Free energy of the three-state Potts antiferromagnet on the bilayer kagome lattice

The infinite bilayer kagome lattice has sites A to F in each cell (x,y). The bonds are A–B, A–C, A–C(−1,0), A–E, A–E(0,−1), B–D, B–D(−1,0), B–F, B–F(0,−1), C–D, C–E, C–E(1,−1), D–F, D–F(1,−1), E–F and their translates, where a bare letter means cell 0. Each site has one of the colours a, b, c, and δᵢⱼ is 1 for equal colours and 0 otherwise. The Boltzmann weight has a factor (2/5)^δᵢⱼ for each bond. Z sums these weights on a box of N sites with free boundaries. Bound p = lim (ln Z)/N, which is −βf per site.

Bounds are rounded outwards (lower ones down, upper ones up). Gaps and percentages come from the printed numbers.

The best product state found is uniform. By Gibbs–Bogoliubov, p is at least any state's entropy plus its mean log weight, here ln 3 + (5/6) ln(2/5), so p ≥ 0.3350.

Order the sites by y, then x, then letter, and write the weight as a product of one factor W per site, which depends on that site and on a few earlier ones, its shield. Summing over the last site turns its W into a number R(shield), and so on backwards, so each site multiplies Z by between min R and max R. Moving a positive factor from some sites in one W to their translates in another leaves p unchanged, and can make R more even. Each site is numbered 0, and its shield 1, 2, … is the first k of its list, but always includes those before the semicolon, with which it interacts.
A: C(−1,0), E(0,−1); E(1,−1), D(−1,0), F(0,−1), F(1,−1), E(−1,0), E(2,−1)
B: A, D(−1,0), F(0,−1); F(1,−1), E(1,−1), F(−1,0), F(2,−1), E(−1,0)
C: A, E(1,−1); B, F(1,−1), E(2,−1), F(2,−1), E(−1,0), F(−1,0)
D: C, B, F(1,−1); F(2,−1), A, E(1,−1), E(2,−1), F(−1,0)
E: C, A; D, B, E(−1,0), F(−1,0), E(2,−1), E(−2,0)
F: E, D, B; F(−1,0), E(−1,0), F(2,−1), F(−2,0), F(1,−1)
Shield states are listed up to permuting the colours.

With nothing moved, only the sites that interact with site 0 matter.
A: W = (2/5)^(δ₀₁ + δ₀₂), so R(aa) = 4/25 + 2 = 54/25, R(ab) = 2×2/5 + 1 = 9/5.
B: W = (2/5)^(δ₀₁ + δ₀₂ + δ₀₃), so R(aaa) = 8/125 + 2 = 258/125, R(aab) = R(aba) = R(abb) = 4/25 + 2/5 + 1 = 39/25, R(abc) = 3×2/5 = 6/5.
C: W = (2/5)^(δ₀₁ + δ₀₂), so R(aa) = 4/25 + 2 = 54/25, R(ab) = 2×2/5 + 1 = 9/5.
D: W = (2/5)^(δ₀₁ + δ₀₂ + δ₀₃), so R(aaa) = 8/125 + 2 = 258/125, R(aab) = R(aba) = R(abb) = 4/25 + 2/5 + 1 = 39/25, R(abc) = 3×2/5 = 6/5.
E: W = (2/5)^(δ₀₁ + δ₀₂), so R(aa) = 4/25 + 2 = 54/25, R(ab) = 2×2/5 + 1 = 9/5.
F: W = (2/5)^(δ₀₁ + δ₀₂ + δ₀₃), so R(aaa) = 8/125 + 2 = 258/125, R(aab) = R(aba) = R(abb) = 4/25 + 2/5 + 1 = 39/25, R(abc) = 3×2/5 = 6/5.
Hence 9/5 × 6/5 × 9/5 × 6/5 × 9/5 × 6/5 ≤ e^(6p) ≤ 54/25 × 258/125 × 54/25 × 258/125 × 54/25 × 258/125, and 0.385 ≤ p ≤ 0.748.

At k = 2, move factors from 1,2 of A to 0,2 of C; 2,3 of B to 0,3 of D; 1,2 of E to 0,1 of C and 2,3 of F to 0,2 of D.
A: W = (2/5)^(δ₀₁ + δ₀₂) · (4/5)^δ₁₂, so R(aa) = 16/125 + 2×4/5 = 216/125, R(ab) = 2×2/5 + 1 = 9/5.
B: W = (2/5)^(δ₀₁ + δ₀₂ + δ₀₃) · (3/4)^δ₂₃, so R(aaa) = 6/125 + 2×3/4 = 387/250, R(aab) = R(aba) = 4/25 + 2/5 + 1 = 39/25, R(abb) = 3/10 + 3/25 + 3/4 = 117/100, R(abc) = 3×2/5 = 6/5.
C: W = (2/5)^(δ₀₁ + δ₀₂) · (5/4)^(δ₀₁ + δ₀₂), so R(aa) = 1/4 + 2 = 9/4, R(ab) = 2×1/2 + 1 = 2.
D: W = (2/5)^(δ₀₁ + δ₀₂ + δ₀₃) · (4/3)^(δ₀₂ + δ₀₃), so R(aaa) = 0.114 + 2 = 2.114, R(aab) = R(aba) = 0.2133 + 0.5333 + 1 ≈ 1.747, R(abb) = 0.400 + 0.284 + 1 = 1.684, R(abc) = 0.4000 + 2×0.5333 ≈ 1.467.
E: W = (2/5)^(δ₀₁ + δ₀₂) · (4/5)^δ₁₂, so R(aa) = 16/125 + 2×4/5 = 216/125, R(ab) = 2×2/5 + 1 = 9/5.
F: W = (2/5)^(δ₀₁ + δ₀₂ + δ₀₃) · (3/4)^δ₂₃, so R(aaa) = 6/125 + 2×3/4 = 387/250, R(aab) = R(aba) = 4/25 + 2/5 + 1 = 39/25, R(abb) = 3/10 + 3/25 + 3/4 = 117/100, R(abc) = 3×2/5 = 6/5.
Hence, rounding outwards, 216/125 × 117/100 × 2 × 1.466 × 216/125 × 117/100 ≤ e^(6p) ≤ 9/5 × 39/25 × 9/4 × 2.114 × 9/5 × 39/25, and 0.413 ≤ p ≤ 0.605.

At k = 3, move factors from 1,2 of A to 0,2 of C; 2,3 of B to 0,3 of D; 1,2 of C to 0,3 of A; 1,2 of D to 0,3 of C; 1,2 of E to 0,1 of C and 2,3 of F to 0,2 of D.
A: W = (2/5)^(δ₀₁ + δ₀₂) · (5/6)^δ₁₂ · (9/8)^δ₀₃, so R(aaa) = 3/20 + 2×5/6 = 109/60, R(aab) = 2/15 + 15/16 + 5/6 = 457/240, R(aba) = R(abb) = 9/20 + 2/5 + 1 = 37/20, R(abc) = 2×2/5 + 9/8 = 77/40.
B: W = (2/5)^(δ₀₁ + δ₀₂ + δ₀₃) · (3/4)^δ₂₃, so R(aaa) = 6/125 + 2×3/4 = 387/250, R(aab) = R(aba) = 4/25 + 2/5 + 1 = 39/25, R(abb) = 3/10 + 3/25 + 3/4 = 117/100, R(abc) = 3×2/5 = 6/5.
C: W = (2/5)^(δ₀₁ + δ₀₂) · (6/5)^(δ₀₁ + δ₀₂ + δ₀₃) · (8/9)^δ₁₂, so R(aaa) = 0.246 + 2×0.889 = 2.024, R(aab) = 0.2048 + 1.0667 + 0.8889 ≈ 2.160, R(aba) = R(abb) = 0.576 + 0.480 + 1 = 2.056, R(abc) = 2×0.480 + 1.200 = 2.160.
D: W = (2/5)^(δ₀₁ + δ₀₂ + δ₀₃) · (4/3)^(δ₀₂ + δ₀₃) · (5/6)^δ₁₂, so R(aaa) = 64/675 + 2×5/6 = 1189/675, R(aab) = 8/45 + 4/9 + 5/6 = 131/90, R(aba) = 16/75 + 8/15 + 1 = 131/75, R(abb) = 2/5 + 64/225 + 1 = 379/225, R(abc) = 2/5 + 2×8/15 = 22/15.
E: W = (2/5)^(δ₀₁ + δ₀₂) · (5/6)^δ₁₂, and R = 2/15 + 2×5/6 = 9/5 always.
F: W = (2/5)^(δ₀₁ + δ₀₂ + δ₀₃) · (3/4)^δ₂₃, so R(aaa) = 6/125 + 2×3/4 = 387/250, R(aab) = R(aba) = 4/25 + 2/5 + 1 = 39/25, R(abb) = 3/10 + 3/25 + 3/4 = 117/100, R(abc) = 3×2/5 = 6/5.
Hence, rounding outwards, 109/60 × 117/100 × 2.023 × 131/90 × 9/5 × 117/100 ≤ e^(6p) ≤ 77/40 × 39/25 × 2.161 × 1189/675 × 9/5 × 39/25, and 0.429 ≤ p ≤ 0.579.

Next, arbitrary moved factors are optimized for each side separately, the lower one by a local search. The upper bound is then the Markov entropy decomposition, which replaces the entropy per site by that of a site given its shield. Gaps are relative to Δ = p − 0.3350, the gain over uniformly random states, which is 0.190 at the midpoint of the best bounds.
k | shield states | p ≥ | p ≤ | gap/Δ | time
2 | 21 | 0.429 | 0.603 | 92% | 0.1 s
3 | 30 | 0.450 | 0.576 | 66% | 0.1 s
4 | 84 | 0.489 | 0.555 | 35% | 0.2 s
5 | 246 | 0.513 | 0.536 | 12% | 0.2 s
6 | 732 | 0.5211 | 0.5286 | 3.9% | 0.6 s
7 | 2,190 | 0.5222 | 0.5273 | 2.7% | 3 s
8 | 6,564 | 0.5230 | 0.5265 | 1.8% | 26 s

The Bethe approximation, 0.5408, lies 7.5% of Δ above the best upper bound. At k = 5, the upper bound is 0.748 with nothing moved, no better with one-site factors, 0.548 with pairs and 0.536 with triples, as with all factors.

The local distribution that attains the k = 8 upper bound has, uncertified, ⟨δᵢⱼ⟩ = 0.180, against 0.333 in the product state. With the weight (2/5)^(δᵢⱼ) changed to w^(δᵢⱼ), the bounds on p are these.
w | product state ≥ | k = 5 ≥ | k = 5 ≤
1/6 | 0.035 | 0.178 | 0.273
1/4 | 0.092 | 0.314 | 0.370
1/3 | 0.197 | 0.430 | 0.464
2/5 | 0.335 | 0.513 | 0.536
1/2 | 0.520 | 0.628 | 0.640
3/5 | 0.672 | 0.7338 | 0.7391
3/4 | 0.858 | 0.8795 | 0.8807